Temple's bound for H₆⁵⁺ as a piece of the face-centred cubic lattice

Nuclei 1–6, each of charge 1, are fixed at (0,1,0), (1,0,0), (1,1,1), (1,2,0), (2,1,0) and (3,1,1), in units of 3/√2. An electron in ℝ³, at distances r₁, …, r₆ from them, has H = −½Δ − 1/r₁ − … − 1/r₆ in atomic units. We enclose its ground energy E from a trial function's mean ⟨H⟩ and variance σ².

Bounds are rounded outwards (lower ones down, upper ones up), and gaps come from the printed numbers. Each basis's ⟨H⟩ and Eckart's numerator are rounded up, and ρ and Eckart's denominator down.

The point group Cs makes the sites within {2,4} equivalent. The distances, which the sums use unrounded, are
site | to 1 | to 2 | to 3 | to 4 | to 5 | to 6 | others' charge/distance, summed | ⟨H⟩ in its 1s orbital
1 | 0 | 3 | 3 | 3 | 4.24 | 6.71 | 1.38 | −1.87
2 | 3 | 0 | 3 | 4.24 | 3 | 5.20 | 1.43 | −1.92
3 | 3 | 3 | 0 | 3 | 3 | 4.24 | 1.57 | −2.06
5 | 4.24 | 3 | 3 | 3 | 0 | 3 | 1.57 | −2.06
6 | 6.71 | 5.20 | 4.24 | 5.20 | 3 | 0 | 1.10 | −1.60

The ground state has no node, so the group leaves it unchanged, and all trial functions below are invariant too. If ρ is at most the next level of that symmetry, then ⟨(H−E)(H−ρ)⟩ ≥ 0, so E ≥ ⟨H⟩ − σ²/(ρ − ⟨H⟩) once ⟨H⟩ < ρ. Birman–Schwinger with N Sturmian shells on each of the 6 sites and a bounded tail certifies these floors under the first three such levels:
N | lowest | second | third | time
2 | −3.58 | −3.56 | −3.56 | 20 ms
4 | −2.40 | −2.19 | −2.11 | 30 ms
6 | −2.31 | −2.02 | −1.91 | 90 ms
8 | −2.30 | −1.99 | −1.88 | 0.5 s
10 | −2.286 | −1.975 | −1.864 | 1.7 s
So take ρ = −1.98.

As a first trial function u, add up
4e^(−0.8r₁²);
5e^(−0.8rᵢ²) for i = 2,4;
2e^(−0.1r₃²) + 10e^(−0.8r₃²);
2e^(−0.1r₅²) + 9e^(−0.8r₅²);
−e^(−0.1r₆²) + e^(−0.8r₆²).
With T = −½Δ and V = T − H, normalized u has ⟨T⟩ = 0.440, ⟨V⟩ = 2.577, ‖Tu‖² = 0.735, 2⟨Tu,Vu⟩ = 3.161 and ⟨V²⟩ = 7.496. So ⟨H⟩ is in [−2.137, −2.136] and σ² = ‖Hu‖² − ⟨H⟩² ≈ 0.735 − 3.161 + 7.496 − 4.566, from unrounded integrals, is at most 0.504, which gives E ≥ −2.137 − 0.504/0.156 ≥ −5.37.

Now give each site Gaussians with exponents 0.02×2.5ʲ, j = 0–31 for s, 1–10 for p, 1–6 for d and 2–4 for f, and keep their combinations of that symmetry; the interval integrals take 11 s. Temple uses the Ritz vector, and Lehmann's bound is Temple's maximized over the basis, which grows in j or in angular momentum, whichever gives the smaller σ². The split is the percentage of σ² within 0.12 of a site, from 0.12 to 1.2, and beyond 1.2 (uncertified).
basis | size | ⟨H⟩ | σ² ≤ | split | Temple | Lehmann | its gap/(−E)
s, j≤3 | 20 | −2.178 | 0.337 | 29/49/22 | −3.89 | −3.77 | 70%
sp, j≤3 | 53 | −2.234 | 0.246 | 35/54/11 | −3.21 | −3.12 | 39%
sp, j≤6 | 101 | −2.276 | 0.175 | 83/14/3 | −2.87 | −2.76 | 21%
sp, j≤10 | 165 | −2.278 | 0.0413 | 83/4/13 | −2.42 | −2.41 | 5.8%
sp, j≤15 | 190 | −2.2781 | 0.0105 | 35/13/52 | −2.314 | −2.310 | 1.4%
spd, j≤15 | 292 | −2.2811 | 0.00390 | 91/2/7 | −2.295 | −2.294 | 0.57%
spd, j≤20 | 317 | −2.28115 | 0.000721 | 53/10/37 | −2.2836 | −2.2833 | 0.094%
spdf, j≤20 | 386 | −2.28123 | 0.000383 | 94/2/4 | −2.2826 | −2.2825 | 0.056%
spdf, j≤25 | 411 | −2.281235 | 6.12×10⁻⁵ | 64/13/23 | −2.28144 | −2.28142 | 0.0081%
spdf, j≤31 | 441 | −2.2812352 | 2.72×10⁻⁵ | 19/30/51 | −2.281326 | −2.281302 | 0.0029%
In the last row Temple's bound is 2.72×10⁻⁵/0.301 ≈ 9.0×10⁻⁵ under ⟨H⟩, and beats the Sturmian floor −2.286.

Raising the top exponent from 1.8×10⁶ to 1.8×10⁸ divides σ² by 6.3 and lifts Temple's bound by 0.0012, while the unrounded ⟨H⟩ moves by less than 10⁻⁹. A missing cusp costs variance in proportion to (charge × ψ)² at the site. The best ψ has |ψ| = 0.15 at {1}, |ψ| = 0.18 at {2,4}, |ψ| = 0.32 at {3}, |ψ| = 0.28 at {5} and |ψ| = 0.028 at {6}, which, counting every site, predicts shares of 8%, 24%, 38%, 29% and <1%; within 0.12 of the sites, the row spdf, j≤20 has 8%, 25%, 38%, 29% and <1%.

Leaving out some of the 441 functions moves the two unrounded bounds as follows:
left out | ⟨H⟩ rises by | Lehmann falls by
j>10 | 6.7×10⁻⁶ | 0.10
exponents up to 0.05 | 3.3×10⁻⁷ | 4.1×10⁻⁶
p | 0.0024 | 0.028
d | 0.0012 | 0.0092
f | 7.8×10⁻⁵ | 0.00081
those on {1} | 0.0036 | 0.0037
those on {2,4} | 0.012 | 0.046
those on {3} | 0.016 | 0.030
those on {5} | 0.012 | 0.0080
those on {6} | 0.00016 | 0.00058

The second level's floor from N = 2, −3.56, is under E itself and can't serve as ρ. With ρ = −2.19 from N = 4, Temple's last gap would be 0.00030 in place of 9.0×10⁻⁵. Lehmann's method with two levels under ρ = −1.87 gives E ≥ −2.281284. Its floor for the second level of this symmetry, with the second Ritz value, puts that level in [−1.96658, −1.96633], which is [0.31465, 0.31496] above E. By Eckart's inequality, at most (⟨H⟩ − E)/(ρ − E) ≤ 4.9×10⁻⁵/0.301 ≤ 0.00017 of the last Ritz vector's squared norm lies outside the true state. Altogether −2.281284 ≤ E ≤ −2.2812352.